Stability against breakup of an exciton on a neutral donor with hole mass 10 and electron masses 5 and 1

Four point charges move in continuous three-dimensional space, with H = Σ pᵢ²/2mᵢ + Σᵢ<ⱼ qᵢqⱼ/rᵢⱼ and ħ = 1. Particles 1 to 4 have charges +1, +1, −1, −1 and masses ∞, 10, 5, 1. E is the bottom of the spectrum. Labels such as 13 name groups of particles. Is there a bound state, and by how much?

All bounds are rounded outwards (lower ones down, upper ones up), with T and the required −V rounded up. Percentages come from the printed numbers and, except the first trial function's, are rounded down.

By the HVZ theorem the continuum starts at the lowest breakup into two fragments. A trial energy proves binding only against lower bounds on those. A fragment with no attraction counts as 0, and a pair with attraction −g/r and ν = 1/mᵢ + 1/mⱼ has −g²/(2ν). Triples are bounded below by a verified local energy (Barta) or by their pairs. Upper bounds come from Gaussians or from their own breakups. Rounded outwards:
13: g = 1, ν = 0.2, energy −2.5
14: g = 1, ν = 1, energy −0.5
23: g = 1, ν = 0.3, energy [−1.66667, −1.66666]
24: g = 1, ν = 1.1, energy [−0.45455, −0.45454]
123: [−2.50432, −2.50000], not shown to be below its pair 13
124: [−0.54142, −0.54008], at least 8.0% below its pair 14
134: [−2.50404, −2.50000], not shown to be below its pair 13
234: [−1.66924, −1.66666], not shown to be below its pair 23

The breakups are:
fragments | their charges | energy
13 + 24 | 0, 0 | [−2.95455, −2.95454]
134 + 2 | −1, +1 | [−2.50404, −2.50000]
123 + 4 | +1, −1 | [−2.50432, −2.50000]
14 + 23 | 0, 0 | [−2.16667, −2.16666]
234 + 1 | −1, +1 | [−1.66924, −1.66666]
124 + 3 | +1, −1 | [−0.54142, −0.54008]
12 + 34 | +2, −2 | 0
The lowest is 13 + 24.

A first trial function is exp(−Σ aᵢⱼrᵢⱼ²), with a₁₃ = 7.1, a₁₄ = 0.0029, a₂₃ = 0.021, a₂₄ = 0.23 and the rest zero. Its kinetic energy is (3/2)Σaν ≈ (3/2)(7.1 × 0.2 + 0.0029 × 1 + 0.021 × 0.3 + 0.23 × 1.1) ≈ 2.523. Each ⟨1/r⟩ is √(8/(πΩ)), where Ω is the pair's resistance in a network of conductances aᵢⱼ: Ω₁₂ = 42.01, Ω₁₃ = 0.1408, Ω₁₄ = 45.27, Ω₂₃ = 41.91, Ω₂₄ = 4.300, Ω₃₄ = 45.16. The potential energy is 0.2462 − 4.253 − 0.2372 − 0.2465 − 0.7695 + 0.2375 ≈ −5.023. The total, about −2.500, is 15% short of −2.95455.

Sums of such Gaussians, with every aᵢⱼ locally optimized as a random search adds terms, under a growing cap on their widths, give in ball arithmetic the upper bounds U. Margins are relative, and rounded down.
Gaussians | U | margin below −2.95455 | seconds
1 | −2.506 | −15.2% | 0.07
3 | −2.862 | −3.14% | 0.2
8 | −2.946 | −0.290% | 0.7
20 | −2.95402 | −0.0180% | 1.6
60 | −2.95448 | −0.00237% | 3.3
200 | −2.95639 | 0.0622% | 11

U first passes −2.95455 with 200 Gaussians. The system is bound, by at least 0.00184. A separate splitting of H into triples gives E ≥ −3.1975, so the binding energy is at most 0.243.

In the last trial state (⟨1/r⟩ is rounded so as to raise the energy, and ⟨r⟩ is uncertified):
pairs | qᵢqⱼ | ⟨1/r⟩ | ⟨r⟩ | ⟨r⟩ of the pair alone
12 | +1 | 0.57714 | 3.10 | –
13 | −1 | 4.9353 | 0.306 | 0.300
14 | −1 | 0.45418 | 3.54 | 1.50
23 | −1 | 0.63350 | 3.11 | 0.450
24 | −1 | 0.91046 | 1.64 | 1.65
34 | +1 | 0.44357 | 3.56 | –
Its potential energy is thus V ≤ −5.9127, and its kinetic energy is found to be T ≤ 0.67737/m₂ + 12.341/m₃ + 0.42047/m₄. For other masses the same state, best dilated, gives E ≤ −V²/(4T). That proves binding if it's below each breakup whose fragments don't have opposite charges, since a 1/r tail binds any that do. For example:
change | T | E ≤ | those breakups ≥ | verdict
m₂ × 0.5 | 3.0242 | −2.8900 | −2.9167 (13 + 24) | undecided
m₂ × 0.9 | 2.9640 | −2.9487 | −2.9500 (13 + 24) | undecided
m₂ × 1.1 | 2.9503 | −2.9624 | −2.9584 (13 + 24) | bound
m₂ × 2 | 2.9226 | −2.9904 | −2.9762 (13 + 24) | bound
m₃ × 0.5 | 5.4247 | −1.6111 | −1.7046 (13 + 24) | undecided
m₃ × 0.9 | 3.2307 | −2.7052 | −2.7046 (13 + 24) | bound
m₃ × 1.1 | 2.7321 | −3.1990 | −3.2046 (13 + 24) | undecided
m₃ × 2 | 1.7224 | −5.0743 | −5.4546 (13 + 24) | undecided
m₄ × 0.5 | 3.3769 | −2.5881 | −2.7381 (13 + 24) | undecided
m₄ × 0.9 | 3.0032 | −2.9102 | −2.9129 (13 + 24) | undecided
m₄ × 1.1 | 2.9182 | −2.9949 | −2.9955 (13 + 24) | undecided
m₄ × 2 | 2.7462 | −3.1825 | −3.3334 (13 + 24) | undecided
At the original masses it's enough that −V ≥ 5.9111 > √(4 × 2.9565 × 2.95455). The repulsions add up to at most 1.021 and can only raise thresholds, so they could all be 0.15% stronger.

Suppose that only one level of the trial state's symmetry lay below ρ = −2.95455, which isn't proved. With the state's variance of 0.316 and ρ − U ≥ 0.00184, Temple's inequality would give E ≥ −2.956399 − 0.316/0.00184 ≥ −175, no better than −3.1975. A further calculation, which weights the residual by the inverse kinetic energy (Lehmann and Goerisch), would give −3.125. Without the hypothesis, this shows only that some level lies between that value and ρ.